Temple and Lehmann bounds for a sum of two powers in the s wave

In the continuum in three dimensions, H = −∇² + V(r) (ħ = 1, mass ½), with V(r) = r^(3/2) + 4√r. Bound the lowest level E with ℓ = 0, using N-term polynomials in r times r e^(−1.5r) or in r² times r e^(−0.6r²) as reduced radial functions. Errors are relative to the kinetic energy.

Bounds are rounded outwards (lower ones down, upper ones up), and Temple's parameter ρ is rounded down. Errors and the gap come from the printed numbers.

Temple's bound, E ≥ ⟨H⟩ − σ²/(ρ − ⟨H⟩) with σ² = ⟨H²⟩ − ⟨H⟩², follows from (H − E)(H − ρ) ≥ 0. It needs a ρ above ⟨H⟩ and no higher than the rest of this sector's spectrum. Interval arithmetic shows V ≥ 15.923 − 0.01119456/sinh²(0.39r) − 13.00418496 sech²(0.39r). That Pöschl–Teller potential, a constant plus α²s(s − 1)/sinh²(αr) − α²b(b + 1) sech²(αr) with α = 0.39, s = 0.92 and b = 8.76, adds −α²(b − s − 2n)² to that constant for n nodes. It therefore has its second level at 15.923 − (0.39·5.84)² ≈ 10.736, so take ρ = 10.7. For reference, node counting gives 6.860675 < E < 6.860676, with a kinetic energy near 1.82. The tables give the N-term Ritz upper bound, that state's variance and Temple bound, and Lehmann's lower bound. Brackets give errors from the middle of the node count's interval.

For u = r e^(−1.5r), Hu/u = 3/r − 2.25 + 4√r + r^(3/2). ⟨1/r⟩ = 3/2 = 1.5, ⟨√r⟩ = 5√3 √π/16 ≈ 0.959369 and ⟨r^(3/2)⟩ = 35√3 √π/96 ≈ 1.11926, so ⟨H⟩ ≈ 7.20674. The square is 9/r² − 13.5/r + 24/√r + 5.0625 − 12√r + 16r − 4.5r^(3/2) + 8r² + r³, so ⟨H²⟩ ≈ 40.5000 − 20.2500 + 27.6298 + 5.0625 − 11.5124 + 16.0000 − 5.0367 + 10.6667 + 2.2222 ≈ 65.282 and σ² ≈ 13.345. Temple subtracts 13.345/3.4933 ≈ 3.820.
With u normalized and ru added, the matrices of 1, H and H² are S ≈ [[1, 1], [1, 1.33333]], H ≈ [[7.20674, 6.90595], [6.90595, 10.7936]] and G ≈ [[65.2821, 40.8983], [40.8983, 98.2049]]. From the unrounded entries, Ritz's equation is λ² − 19.7719λ + 90.2826 ≈ 0. Lehmann's bound, the best Temple bound in the span, is the root below ρ of det(G − ρH − λ(H − ρS)), here λ² − 65.8172λ + 390.836 ≈ 0.
N | Ritz | its σ² | its Temple bound | Lehmann
1 | 7.21 (19%) | 13.35 | 3.38 (191%) | 3.38 (191%)
2 | 7.16 (16%) | 7.66 | 4.99 (103%) | 6.60 (14%)
3 | 6.904 (2.4%) | 0.472 | 6.779 (4.5%) | 6.827 (1.9%)
4 | 6.8689 (0.45%) | 0.792 | 6.66 (11%) | 6.828 (1.8%)
6 | 6.8627 (0.11%) | 0.0769 | 6.842 (1.0%) | 6.8574 (0.18%)
8 | 6.86082 (0.0079%) | 0.0279 | 6.8535 (0.39%) | 6.8595 (0.065%)
At N = 8 (0.1 s), the Ritz state's innermost 1% of probability carries 87% of σ², and its outermost 1% carries 2%. The node count's ρ = 10.91 would take Lehmann's bound to 6.86034 (0.018%).

For u = r e^(−0.6r²), Hu/u = 3.6 + 4√r + r^(3/2) − 1.44r². ⟨√r⟩ ≈ 0.99084291, ⟨r^(3/2)⟩ ≈ 1.1150651 and ⟨r²⟩ = 5/4 = 1.25, so ⟨H⟩ ≈ 6.8784367. The square is 12.96 + 28.8√r + 16r + 7.2r^(3/2) − 2.368r² − 11.52r^(5/2) + r³ − 2.88r^(7/2) + 2.0736r⁴, so ⟨H²⟩ ≈ 12.96000 + 28.53628 + 16.48103 + 8.02847 − 2.96000 − 16.64616 + 1.71677 − 6.02135 + 5.40000 ≈ 47.49504 and σ² ≈ 0.18215. Temple subtracts 0.18215/3.8216 ≈ 0.04766.
Adding r²u gives S ≈ [[1, 1.25], [1.25, 2.60417]], H ≈ [[6.87844, 8.62066], [8.62066, 22.3456]] and G ≈ [[47.495, 59.8657], [59.8657, 204.044]]. From the unrounded entries, Ritz's equation is λ² − 17.95826λ + 76.21136 ≈ 0. Lehmann's is λ² − 19.7139λ + 88.0086 ≈ 0.
N | Ritz | its σ² | its Temple bound | Lehmann
1 | 6.8785 (0.98%) | 0.182 | 6.830 (1.7%) | 6.830 (1.7%)
2 | 6.8784 (0.97%) | 0.181 | 6.831 (1.6%) | 6.831 (1.6%)
3 | 6.8634 (0.15%) | 0.0523 | 6.849 (0.64%) | 6.8518 (0.49%)
4 | 6.8622 (0.084%) | 0.0354 | 6.8529 (0.43%) | 6.8533 (0.41%)
6 | 6.86106 (0.021%) | 0.0142 | 6.8573 (0.19%) | 6.8574 (0.18%)
8 | 6.86083 (0.0085%) | 0.00758 | 6.8588 (0.10%) | 6.8588 (0.10%)
At N = 8 (0.1 s), the Ritz state's innermost 1% of probability carries 46% of σ², and its outermost 1% carries 7%.

With ρ = 10.7, the tables give at best 6.8595 ≤ E ≤ 6.86082, a gap of 0.073%.